The scattering parameter of the finite-range potential (1 − r³)/r in two dimensions, |m| = 1, bounded by its Born series

In the continuum in two dimensions, H = −∇² + g v(r) (ħ = 1, mass ½), with v(r) = (1 − r³)/r for r < 1 and v = 0 beyond. At zero energy and |m| = 1 the radial function R approaches r − a/r. How tightly do N Born terms confine a at g = 60 and g = −4.6, and what changes with |m| = 2?

Bounds are rounded outwards (lower ones down, upper ones up), as is the limit on the eigenvalues x, but coefficients in formulas go to the nearest. Percentages, except shares of μ, come from the printed numbers.

Expand R/r = Σ(−g)ⁿfₙ from the free solution f₀ = 1. Later orders are bounded and solve −fₙ₊₁″ − 3fₙ₊₁′/r = v fₙ with fₙ₊₁′(1) = −2fₙ₊₁(1). Then a = m₀g − m₁g² + m₂g³ − …, with mₙ = fₙ₊₁(1).

v f₀ = 1/r − r²
f₁ = 3/8 − r/3 + r⁴/24
m₀ = 1/12 ≈ 0.08333333
v f₁ = 3/(8r) − 1/3 − 3r²/8 + 3r³/8 − r⁶/24
f₂ = 59/640 − r/8 + r²/24 + r⁴/64 − 3r⁵/280 + r⁸/1920
m₁ = 1/70 ≈ 0.01428571
v f₂ = 59/(640r) − 1/8 + r/24 − 59r²/640 + 9r³/64 − 11r⁴/210 − r⁶/64 + 151r⁷/13440 − r¹⁰/1920
f₃ = 3791/193536 − 59r/1920 + r²/64 − r³/360 + 59r⁴/15360 − 9r⁵/2240 + 11r⁶/10080 + r⁸/5120 − 151r⁹/1330560 + r¹²/322560
m₂ = 5/1848 ≈ 0.002705628
m₃ = 2993/5702400, m₄ = 68603/669247488, m₅ ≈ 0.00002006038, m₆ ≈ 3.928183×10⁻⁶

These are moments of a positive measure μ on the eigenvalues x of the Birman–Schwinger kernel K = √v (−∇²)⁻¹ √v, and a = ∫ g dμ/(1 + gx). Here Tr K = 3/8 = 0.375 and Tr K² = 7/160 = 0.04375, which exceeds each x², so 0 < x < 1/4.7. For g > −4.7, Jensen's inequality for dμ shows that (g/12)/(1 + 6g/35) is below a for repulsion and above it for attraction. For x dμ it gives a ≤ g/12 − (g²/70)/(1 + 25g/132). For (1 − 4.7x)dμ, whose mean is (m₁ − 4.7m₂)/(m₀ − 4.7m₁) = 145/1496, it gives a ≥ (25432g/855225)/(1 + 145g/1496) + 0.0535961g/(1 + 10g/47). With m₀m₂ − m₁² = 83/3880800, m₀m₃ − m₁m₂ = 17057/3353011200 and m₁m₃ − m₂² = 5461/30735936000, the two-point Gauss rule sharpens the first formula to (g/12 + 0.00553547g²)/(1 + 17057g/71712 + 5461g²/657360). Decimals are shown rounded, while these formulas, the Born sums and the bounds use unrounded ones. The tables use such rules for N moments, fixing nodes at the ends of the range as needed (Radau, Lobatto), and gaps are relative to a as found by direct integration.

At g = 60 the series diverges, its radius being below m₀/m₁ ≈ 5.833:
N | Born sum | lower | upper | gap
1 | 5.000 | 0.363 | 5.00 | 805%
2 | −46.43 | 0.443 | 1.265 | 143%
3 | 538.0 | 0.495 | 0.841 | 60%
4 | −6264 | 0.551 | 0.747 | 34%
5 | 73450 | 0.556 | 0.598 | 7.3%
6 | −862500 | 0.5732 | 0.594 | 3.6%
7 | 1.013×10⁷ | 0.5736 | 0.5776 | 0.69%
Direct integration (uncertified) gives 0.5761, so the upper bound has 87% of the slack at N = 4. The hard sphere's a ≤ 1 beats the upper bound up to N = 2.

At g = −4.6 the sector has no bound state, since 4.6 < 4.7:
N | Born sum | lower | upper | gap
1 | −0.3833 | −18.1 | −0.38 | 535%
2 | −0.6856 | −14.6 | −1.81 | 386%
3 | −0.9490 | −11.84 | −2.73 | 275%
4 | −1.184 | −9.51 | −3.260 | 189%
5 | −1.395 | −4.93 | −3.3081 | 49%
6 | −1.585 | −3.56 | −3.31426 | 7.4%
7 | −1.756 | −3.326 | −3.314513 | 0.35%
Direct integration (uncertified) gives −3.314531, so the four-term sum misses by 64% and the Gauss rule by 1.6%.

With |m| = 2, R approaches r² − a/r², R/r² = Σ(−g)ⁿfₙ, f₀ = 1 and −fₙ₊₁″ − 5fₙ₊₁′/r = v fₙ with fₙ₊₁′(1) = −4fₙ₊₁(1):
v f₀ = 1/r − r²
f₁ = 3/16 − r/5 + r⁴/32
m₀ = 3/160 = 0.01875
v f₁ = 3/(16r) − 1/5 − 3r²/16 + 37r³/160 − r⁶/32
f₂ = 531/25600 − 3r/80 + r²/60 + 3r⁴/512 − 37r⁵/7200 + r⁸/3072
m₁ = 11/11520 ≈ 0.0009548611
v f₂ = 531/(25600r) − 3/80 + r/60 − 531r²/25600 + 111r³/2560 − 157r⁴/7200 − 3r⁶/512 + 1259r⁷/230400 − r¹⁰/3072
f₃ = 60113/33177600 − 531r/128000 + r²/320 − r³/1260 + 531r⁴/819200 − 37r⁵/38400 + 157r⁶/432000 + r⁸/16384 − 1259r⁹/26956800 + r¹²/589824
m₂ = 131659/2236416000 ≈ 0.00005887053
m₃ ≈ 3.862188×10⁻⁶
Now Tr K = 3/16 = 0.1875 and Tr K² = 81/12800 ≈ 0.0063281, so 0 < x < 1/12.5. For g > −12.5, 0.0113892g/(1 + 0.0321356g) + 0.00736077g/(1 + 2g/25) ≤ a ≤ 3g/160 − (11g²/11520)/(1 + 35907g/582400). At g = 60 that is 0.309 ≤ a ≤ 0.394, around the integrated 0.3379, a gap of 25% instead of 60%. The Gauss rule (3g/160 + 0.000626931g²)/(1 + 0.0843623g + 0.00115646g²) gives a ≥ 0.3307. Numerically, the largest x is 1/14.62 instead of 1/5.105, and its share of μ 62% instead of 83%.